A copper complex with 9 nuclei, in a field

An electron spin 1/2 has H = 70 Sᶻ + Σ A S·I (model values, MHz) with 1 × ⁶³Cu (I = 3/2, A = 30) and 8 × ¹H (I = 1/2, A = 6). Bound the lowest energy E at M = Sᶻ + Σ Iᶻ = −4, 0 and 4.

Bounds are rounded outwards (lower ones down, upper ones up), and the pieces' minima and the coefficients in Hψ/ψ are rounded down. Gains and percentages come from the printed bounds.

A star of bonds has no sign problem, so by Perron–Frobenius each group's total spin K is maximal in the lowest state, K = (3/2, 4). Give each a piece A S·K + βSᶻ − μm, with m = Sᶻ + Kᶻ. These sum to H − μM if Σβ = 70 + μ, and then E ≥ μM + the sum of their minima. Their lower Breit–Rabi levels are −A/4 − μm − ½√(A²(K+½)² + 2Aβm + β²), or AK/2 ± β/2 − μm in the stretched states m = ±(K+½). With μ = 0, β = (61, 9) gives E ≥ −59.896 − 18.734 = −78.63 at every M.

Barta's bound is E ≥ min Hψ/ψ for any ψ > 0, with the off-diagonal elements made negative. View a group as 2K qubits with n up, and take ψ = Π zⁿ. To the diagonal energy, flip-flops add −Σ|A|z(2K − n)/2 with the electron up, and −Σ|A|n/(2z) with it down.

M = −4. The basis state Sᶻ = −1/2, Kᶻ = (1/2, −4) gives E ≤ −(70 + 30×1/2 − 6×4)/2 = −30.5. With μ = −9 the minima are:
  A = 30, β = 37, at m = 0: −7.5 − ½√(60² + 37²) ≥ −42.746
  A = 6, β = 24, at m = −7/2: −1.5 − 31.5 − ½√(27² − 1008 + 24²) ≥ −41.617
So E ≥ −42.746 − 41.617 + 36 = −48.363. With z = (1.24, 0.124), Hψ/ψ is at least:
  electron up, Σn = 1: −58.276 + 33.6n₁ + 3.372n₂, least at (0, 1): −54.904
  electron down, Σn = 2: −0.5 − 27.097n₁ − 27.194n₂, least at (0, 2): −54.888
So E ≥ −54.904 by Barta. Diagonalizing 5 states certifies [−46.4105, −46.4104], with ⟨Kᶻ⟩ ≈ (0.17, −3.89).

M = 0. The basis state Sᶻ = −1/2, Kᶻ = (3/2, −1) gives E ≤ −(70 + 30×3/2 − 6×1)/2 = −54.5. With μ = −3 the minima are:
  A = 30, β = 29, at m = 1: −7.5 + 3 − ½√(60² + 1740 + 29²) ≥ −43.810
  A = 6, β = 38, at m = −3/2: −1.5 − 4.5 − ½√(27² − 684 + 38²) ≥ −25.294
So E ≥ −43.810 − 25.294 = −69.104. With z = (1.8, 1.8), Hψ/ψ is at least:
  electron up, Σn = 5: −123.7 + 42n₁ + 8.4n₂, least at (0, 5): −81.7
  electron down, Σn = 6: −0.5 − 23.334n₁ − 4.667n₂, least at (3, 3): −84.503
So E ≥ −84.503 by Barta. Diagonalizing 8 states certifies [−63.744, −63.743], with ⟨Kᶻ⟩ ≈ (1.27, −0.87).

M = 4. The basis state Sᶻ = −1/2, Kᶻ = (3/2, 3) gives E ≤ −(70 + 30×3/2 + 6×3)/2 = −66.5. With μ = −1.3 the minima are:
  A = 30, β = 51, at m = 1: −7.5 + 1.3 − ½√(60² + 3060 + 51²) ≥ −54.318
  A = 6, β = 17.7, at m = 5/2: −1.5 + 3.25 − ½√(27² + 531 + 17.7²) ≥ −18.083
So E ≥ −54.318 − 18.083 − 5.2 = −77.601. With z = (3.94, 23.7), Hψ/ψ is at least:
  electron up, Σn = 9: −745.6 + 74.1n₁ + 74.1n₂, least at (3, 6): −78.7
  electron down, Σn = 10: −0.5 − 18.808n₁ − 3.127n₂, least at (3, 7): −78.813
So E ≥ −78.813 by Barta. Diagonalizing 5 states certifies [−73.1477, −73.1476], with ⟨Kᶻ⟩ ≈ (1.42, 3.02).

Each bound's distance from the upper end of E's enclosure, relative to that end's gain below the basis state. The last two bounds optimize a log ψ that is quadratic in the n's:
M | gain | pieces | Barta | quadratic, lower | quadratic, upper
−4 | 15.9104 | 12% | 53% | −46.4105 (<0.01%) | −46.4104 (<0.01%)
0 | 9.243 | 58% | 225% | −65.46 (19%) | −63.696 (0.51%)
4 | 6.6476 | 67% | 85% | −73.1477 (<0.01%) | −73.1476 (<0.01%)